Building the Kantorovich potential of three electrons on 11 sites of a square lattice

A finite lattice model has three electrons, at most one per site. The sites are A (1,0), B (2,0), C (3,0), D (0,1), E (1,1), F (2,1), G (3,1), H (1,2), J (2,2), K (3,2), L (4,2):

    A B C
  D E F G
    H J K L

The softened Coulomb pair energy 180/(r + 1) is rounded to w = 90, 75, 60, 56, 47, 45, 43, 39, 35 at squared distances r² = 1, 2, 4, 5, 8, 9, 10, 13, 17. The mean occupations are ρ = A 0.35, B 0.6, C 0.2, D 0.2, E 0.6, F 0.35, G 0.2, H 0.2, J 0.15, K 0.1, L 0.05. A plan is a mixture of configurations (lists of occupied sites) with these means, and V is the least mean repulsion of any plan. No quantum state with these occupations has less.

The pair energies are
   B  C  D  E  F  G  H  J  K  L
A 90 60 75 90 75 56 60 56 47 39
B    90 56 75 90 75 56 60 56 47
C       43 56 75 90 47 56 60 56
D          90 60 45 75 56 43 35
E             90 60 90 75 56 43
F                90 75 90 75 56
G                   56 75 90 75
H                      90 60 45
J                         90 60
K                            90

Given any potential u on the sites, call a configuration's repulsion minus its sum of u its net energy. If c is the lowest of the 165 net energies, averaging gives V ≥ c + Σ u_i ρ_i. Start from u = 0. The lowest configuration is CDL, so V ≥ c = 43 + 56 + 35 = 134.

If every lowest configuration has at most k electrons in a set S, but ρ(S) > k, raising u on S by δ gains δ(ρ(S) − k), until a fuller configuration ties. Each step scans many sets for an S with a large gain. It lists the configurations that are lowest, then one that ties with them soonest and its present net energy. A site written twice counts double, and is raised by 2δ.
1. S = ABCEFGJ has ρ = 2.45 but gets 1 from CDL. ACJ has 3 there, at 172, so δ = 38/2 = 19. Now u = (19, 19, 19, 0, 19, 19, 19, 0, 19, 0, 0), c = 115, V ≥ 161.55.
2. S = ABEFGK has ρ = 2.2 but gets at most 1 from ACJ, CDL. BEL has 2 there, at 165 − 19 − 19 = 127, so δ = 12. Now u = (31, 31, 19, 0, 31, 31, 31, 0, 19, 12, 0), c = 103, V ≥ 175.95.
3. S = ABDEFH has ρ = 2.3 but gets at most 2 from ACJ, BEL. ABH has 3 there, at 206 − 31 − 31 = 144, so δ = 41. Now u = (72, 72, 19, 41, 72, 72, 31, 41, 19, 12, 0), c = 21, V ≥ 188.25.
4. S = CEFGJK has ρ = 1.6 but gets at most 1 from ABH, BDF, BEL. AEG has 2 there, at 206 − 72 − 72 − 31 = 31, so δ = 10. Now u = (72, 72, 29, 41, 82, 82, 41, 41, 29, 22, 0), c = 11, V ≥ 194.25.
5. S = CJ has ρ = 0.35 but gets none from AEG, BDF, BEK, BEL. ACE has 1 there, at 206 − 72 − 29 − 82 = 23, so δ = 12. Now u = (72, 72, 41, 41, 82, 82, 41, 41, 41, 22, 0), c = 11, V ≥ 198.45.
6. S = EFHJ has ρ = 1.3 but gets 1 from ACE, AEG, BDF, BEK, BEL. AFH has 2 there, at 210 − 72 − 82 − 41 = 15, so δ = 4. Now u = (72, 72, 41, 41, 86, 86, 41, 45, 45, 22, 0), c = 7, V ≥ 199.65.
7. S = BCGH has ρ = 1.2 but gets 1 from ACE, AEG, AFH, BDF, BEJ, BEK, BEL. ACH has 2 there, at 167 − 72 − 41 − 45 = 9, so δ = 2. Now u = (72, 74, 43, 41, 86, 86, 43, 47, 45, 22, 0), c = 5, V ≥ 200.05.
8. S = BCEFGH has ρ = 2.15 but gets 2 from ACE, ACH, AEG, AFH, BDF, BEJ, BEK, BEL. CEF has 3 there, at 221 − 43 − 86 − 86 = 6, so δ = 1. Now u = (72, 75, 44, 41, 87, 87, 44, 48, 45, 22, 0), c = 3, V ≥ 200.2.
9. S = ABBCEFGH has ρ = 3.1 but gets 3 from ACE, ACH, AEG, AFH, BDF, BEJ, BEK, BEL, CEF. BEG has 4 there, at 210 − 75 − 87 − 44 = 4, so δ = 1. Now u = (73, 77, 45, 41, 88, 88, 45, 49, 45, 22, 0), c = 0, V ≥ 200.3.

The lowest configurations can now be mixed into ρ, and such a plan attains the bound:
probability | configuration | repulsion | sum of u
0.2 | BDF | 56 + 90 + 60 = 206 | 206
0.15 | BEJ | 75 + 60 + 75 = 210 | 210
0.1 | ACH | 60 + 60 + 47 = 167 | 167
0.1 | AEG | 90 + 56 + 60 = 206 | 206
0.1 | AFH | 75 + 60 + 75 = 210 | 210
0.1 | BEG | 75 + 75 + 60 = 210 | 210
0.1 | BEK | 75 + 56 + 56 = 187 | 187
0.05 | ACE | 60 + 90 + 56 = 206 | 206
0.05 | BEL | 75 + 47 + 43 = 165 | 165
0.05 | CEF | 56 + 75 + 90 = 221 | 221
Hence V = 0.2·206 + 0.15·210 + 0.1·167 + 0.1·206 + 0.1·210 + 0.1·210 + 0.1·187 + 0.05·206 + 0.05·165 + 0.05·221 = 200.3, which is 85.96 below the mean field, Σ_{i<j} w_ij ρ_i ρ_j ≈ 286.26. Relative to that 85.96, the gap was 77% initially, 28% after step 2, 2.2% after step 5, 0.29% after step 7 and 0.12% after step 8.

Other starting points would have given:
trial potential | u, rounded | lowest | V ≥ | gap
the Hartree potential Σ_{j≠i} w_ij ρ_j | 200, 180, 188, 182, 186, 218, 194, 192, 200, 179, 147 | ACJ | 156.35 | 51%
the Fermi–Amaldi potential, 2/3 of Σ_{j≠i} w_ij ρ_j | 133, 120, 125, 121, 124, 145, 130, 128, 133, 119, 98 | CDJ | 157.25 | 50%
the potential of ρ less the one unit of charge nearest the site (its own first) | 141, 144, 116, 113, 150, 160, 125, 121, 126, 107, 86 | AFL | 193.65 | 7.7%